Effective mass along ∇z from the ground state's density, in a tetragonal lattice with space group P4/mmm

In the infinite continuum, H = −∇² + (∇²√ρ)/√ρ has ground state √ρ, where

ρ = 1 + 0.08 C₁ + 0.2 C₂
C₁ = cos x + cos y
C₂ = cos x cos z + cos y cos z

The coordinates are the phases of the reciprocal basis vectors, in which ∇² = ∂x² + ∂y² + 0.25∂z². For small k along ∇z the lowest band is φ|k|². Bound φ = m/m*, which is also a mean-field condensate's superfluid fraction at this density.

Bounds are rounded outwards (lower ones down, upper ones up). Percentages come from the printed numbers.

For periodic u, the state √ρ exp(iκ(z + u)) has energy κ²J, where J = ⟨ρ|∇(z + u)|²⟩ is a mean over the cell. The best u is exact to order κ², so φ = min J/0.25. Term by term, 0.44 ≤ ρ ≤ 1.56, so φ ≥ 0.44. By Cauchy–Schwarz, any conserved current also gives a lower bound. A uniform one gives φ ≥ 1/⟨1/ρ⟩ ≥ 0.97, and straight streamlines (Leggett) the mean of each line's harmonic mean, φ ≥ 0.97. At fixed z, ρ averages to 1, so no u(z) improves on φ ≤ 1.

Any u has a residual r = ∇·ρ∇(z + u), and correcting it would lower J by exactly ⟨r (−∇·ρ∇)⁻¹ r⟩. Replacing ρ there by its extremes puts the minimum between J − R/0.44 and J − R/1.56, where R = ⟨r (−∇²)⁻¹ r⟩. These seven waves are needed, with −∇²f = tf:

wave | t | mean square
f₁ = cos x sin z + cos y sin z | 1.25 | 1/2
f₂ = sin z | 0.25 | 1/2
f₃ = sin 2z | 1 | 1/2
f₄ = cos x cos y sin z | 2.25 | 1/8
f₅ = cos x cos y sin 2z | 3 | 1/8
f₆ = cos 2x sin z + cos 2y sin z | 4.25 | 1/2
f₇ = cos 2x sin 2z + cos 2y sin 2z | 5 | 1/2

∇z·∇C₁ = 0 and ∇z·∇C₂ = −0.25 f₁. So u = 0 has r = −0.05 f₁ and R = 0.05²×(1/2)/1.25 ≈ 0.001000, giving 0.9909 ≤ φ ≤ 0.9975. Next vary u in f₁.

−∇·(C₁∇f₁) = (1/4) f₂ + (5/2) f₄ + (9/8) f₆
−∇·(C₂∇f₁) = (1/4) f₃ + (3/2) f₅ + (5/8) f₇

With coefficient c₁, J = 0.25 + 0.05 c₁ + 0.625 c₁². Near its minimum, u = −0.04 f₁ has J ≈ 0.249000 and
r = 0.0008 f₂ + 0.002 f₃ + 0.008 f₄ + 0.012 f₅ + 0.0036 f₆ + 0.005 f₇.
Then R ≈ 1.69×10⁻⁵ (its largest parts being 36% from f₅, 21% from f₄ and 15% from f₇), so 0.99584 ≤ φ ≤ 0.99596. The best u has the symmetry of ∇z·∇ρ, and all such waves up to a cutoff give:

symmetrized waves in u | J/0.25 ≤ | φ ≥ | φ ≤ | width/(1 − φ) | time
3 with t ≤ 1.25 | 0.995987 | 0.995862 | 0.995952 | 2.2% | 1 ms
7 with t ≤ 3 | 0.995948 | 0.995906 | 0.995936 | 0.74% | 0.9 ms
16 with t ≤ 6 | 0.99592779 | 0.99592642 | 0.99592741 | 0.024% | 0.8 ms
36 with t ≤ 11.25 | 0.99592711 | 0.99592705 | 0.99592709 | 0.00098% | 1 ms

So 1.00408956 ≤ m*/m ≤ 1.00408961. Second order in ρ − 1 gives 1 − 0.001000/0.25, which is provably too high, by about 1.8% of 1 − φ. Along ∇x, φ lies in [0.98849, 0.98850], so that direction is heavier.

Changing the modulation gives:

ρ | second order | certified φ
1 + 0.04 C₁ + 0.1 C₂ | 0.99900 | [0.99899, 0.99900]
1 + 0.2 C₂ | 0.99600 | [0.99595, 0.99596]
1 + 0.08 C₁ | 1 | 1